Order of two Bloch levels at H in a body-centred cubic lattice with space group I4̄3m

A particle in the infinite continuum has H = −∇² + V, with

V = −3 C₁
C₁ = sin 3x sin 2y sin z + sin 3x sin y sin 2z + cyclic

Lengths are in units of a/2π and energies of (2πħ/a)²/2m, for a cube of side a. Reciprocal vectors G = (h, j, l) have integer entries with h + j + l even, and |G|² = h² + j² + l².

At Bloch vector k = (1, 0, 0), sector A is even under (x, y, z) → (−x, y, −z), and odd under (−y, −x, z). Sector B is even under (y, x, z) and (z, −y, −x). Bound their lowest levels, E_A and E_B, and Δ = E_B − E_A. “+ cyclic” adds the two images, under x → y → z → x, of all the terms before it in its sum.

Bounds are rounded outwards (lower ones down, upper ones up), and each term in a sum's upper bound is rounded up. Percentages, and bounds on Δ for this V, come from the printed numbers.

Term by term V ≥ −(3×6) = −18, and subdividing the cell proves V ≥ v = −9.88.

Sector A has symmetrized waves of kinetic energy 1, 5, 5, …, of which seven are needed.

function | kinetic energy t | mean square
f₁ = cos x − cos y | 1 | 1
f₂ = sin 2x sin y sin 2z − sin x sin 2y sin 2z | 9 | 1/4
f₃ = sin 3x sin y sin z − sin x sin 3y sin z | 11 | 1/4
f₄ = sin 3x sin 2y sin 2z − sin 2x sin 3y sin 2z | 17 | 1/4
f₅ = sin 3x sin y sin 3z − sin x sin 3y sin 3z | 19 | 1/4
f₆ = sin 4x sin 2y sin z − sin 2x sin 4y sin z | 21 | 1/4
f₇ = sin 4x sin y sin 2z − sin x sin 4y sin 2z | 21 | 1/4

C₁f₁ = (1/2) f₂ − (1/2) f₃ − (1/2) f₄ + (1/2) f₅ + (1/2) f₆ + (1/2) f₇
Vf₁ = −1.5 f₂ + 1.5 f₃ + 1.5 f₄ − 1.5 f₅ − 1.5 f₆ − 1.5 f₇

So f₁ has energy θ = 1, and squared couplings (after normalization) w₂ = 1.5²/4 = 0.5625, w₃ = 1.5²/4 = 0.5625, w₄ = 1.5²/4 = 0.5625, w₅ = 1.5²/4 = 0.5625, w₆ = 1.5²/4 = 0.5625 and w₇ = 1.5²/4 = 0.5625. W = V − v is nonnegative with mean 9.88 in f₁, so Cauchy–Schwarz gives W ≥ |Wf₁⟩⟨Wf₁|/⟨f₁, Wf₁⟩ (Aronszajn). This rank-one term lifts the lowest level of −∇² + v from −8.88 to at least E, for any E between that and the next level, −4.88, at which Σ w/(t + v − E) ≤ 9.88²/(E + 8.88) − 9.88. At E = −4.89 the left side is 0.5625/4.01 + 0.5625/6.01 + 0.5625/12.01 + 0.5625/14.01 + 1.125/16.01 ≤ 0.141 + 0.094 + 0.047 + 0.041 + 0.071 = 0.394 and the right is at least 14.584, so E_A ≥ −4.89. V averages 0 in f₂, so f₁ + u f₂ has energy (1 − 0.75 u + 2.25 u²)/(1 + 0.25 u²), and u = 0.19 gives E_A ≤ 0.94.

Sector B starts at t = 1, 3, 3, …, of which six are needed.

function | t | mean square
g₁ = cos x + cos y + cos z | 1 | 3/2
g₂ = sin 2x sin 2y sin z + cyclic | 9 | 3/8
g₃ = sin 3x sin y sin z + cyclic | 11 | 3/8
g₄ = sin 3x sin 2y sin 2z + cyclic | 17 | 3/8
g₅ = sin 3x sin 3y sin z + cyclic | 19 | 3/8
g₆ = sin 4x sin 2y sin z + sin 4x sin y sin 2z + cyclic | 21 | 3/4

C₁g₁ = g₂ + g₃ + g₄ + g₅ + (1/2) g₆
Vg₁ = −3 g₂ − 3 g₃ − 3 g₄ − 3 g₅ − 1.5 g₆

Here θ = 1, and w₂ = 3²/4 = 2.25, w₃ = 3²/4 = 2.25, w₄ = 3²/4 = 2.25, w₅ = 3²/4 = 2.25 and w₆ = 1.5²/2 = 1.125. Now W has mean 9.88, and E = −6.89 lies between −8.88 and −6.88. The sum is 2.25/6.01 + 2.25/8.01 + 2.25/14.01 + 2.25/16.01 + 1.125/18.01 ≤ 0.375 + 0.281 + 0.161 + 0.141 + 0.063 = 1.021, against 9.88²/1.99 − 9.88 ≥ 39.172, so E_B ≥ −6.89. V averages 0 in g₂, so g₁ + u g₂ has energy (1 − 1.5 u + 2.25 u²)/(1 + 0.25 u²), and u = 0.36 gives E_B ≤ 0.73.

So far −7.83 ≤ Δ ≤ 5.62, which leaves the order open. Now let P project on a sector's n functions of least kinetic energy, listed above or not. Ritz's upper bound ignores the rest. Schur's lower bound keeps the couplings to them, but lowers V to −9.88 among them. Aronszajn's lowers W = V + 9.88 ≥ 0 to WP(PWP)⁻¹PW, and also bounds the second level, which Temple's inequality needs.

sector | n | Ritz (upper) | Schur | Aronszajn | Temple | (upper − best lower)/splitting | time
A | 1 | 1.00 | −4.89 | −4.89 | no bound | 883% | 2 ms
A | 4 | 1.00 | −1.21 | −1.14 | no bound | 321% | 2 ms
A | 9 | 0.88 | 0.59 | 0.60 | −0.20 | 42% | 4 ms
A | 25 | 0.7450 | 0.7406 | 0.7407 | 0.7177 | 0.64% | 7 ms
A | 64 | 0.7429 | 0.7417 | 0.7417 | 0.7318 | 0.18% | 15 ms
A | 142 | 0.7419814 | 0.7419781 | 0.7419782 | 0.7419193 | 0.00048% | 41 ms
B | 1 | 1.00 | −6.89 | −6.89 | no bound | 1183% | 4 ms
B | 3 | 1.00 | −5.12 | −4.93 | no bound | 889% | 3 ms
B | 7 | 0.71 | −1.14 | −0.83 | −35.46 | 231% | 3 ms
B | 17 | 0.113 | 0.057 | 0.062 | −0.655 | 7.6% | 5 ms
B | 38 | 0.0789 | 0.0740 | 0.0742 | −0.0459 | 0.70% | 6 ms
B | 85 | 0.074949 | 0.074909 | 0.074910 | 0.073048 | 0.0058% | 15 ms
B | 188 | 0.07491364 | 0.07491360 | 0.07491359 | 0.07491078 | 6.0×10⁻⁶% | 51 ms

Hence −0.66706780 ≤ Δ ≤ −0.66706456, and B is lower. Among all the levels at this k (uncertified), E_A is shared by bands 5 and 6 and E_B is band 1.

First-order perturbation theory gives Δ = 0, missing the splitting. Second order gives 1 − 0.5625/8 − 0.5625/10 − 0.5625/16 − 0.5625/18 − 1.125/20 ≈ 0.7508 for A, which is provably too high, by about 1.3% of |Δ|. For B it gives 1 − 2.25/8 − 2.25/10 − 2.25/16 − 2.25/18 − 1.125/20 ≈ 0.1719, which is provably too high, by about 15% of |Δ|.

With λV in place of V, the two unrounded second-order sums predict Δ ≈ −0.5789 λ².

λ | predicted | certified Δ
−1 | −0.579 | [−0.668, −0.667]
0.25 | −0.0362 | [−0.0367, −0.0366]
0.5 | −0.145 | [−0.152, −0.151]
1 | −0.579 | [−0.668, −0.667]
2 | −2.32 | [−2.98, −2.97]
4 | −9.26 | [−9.30, −9.29]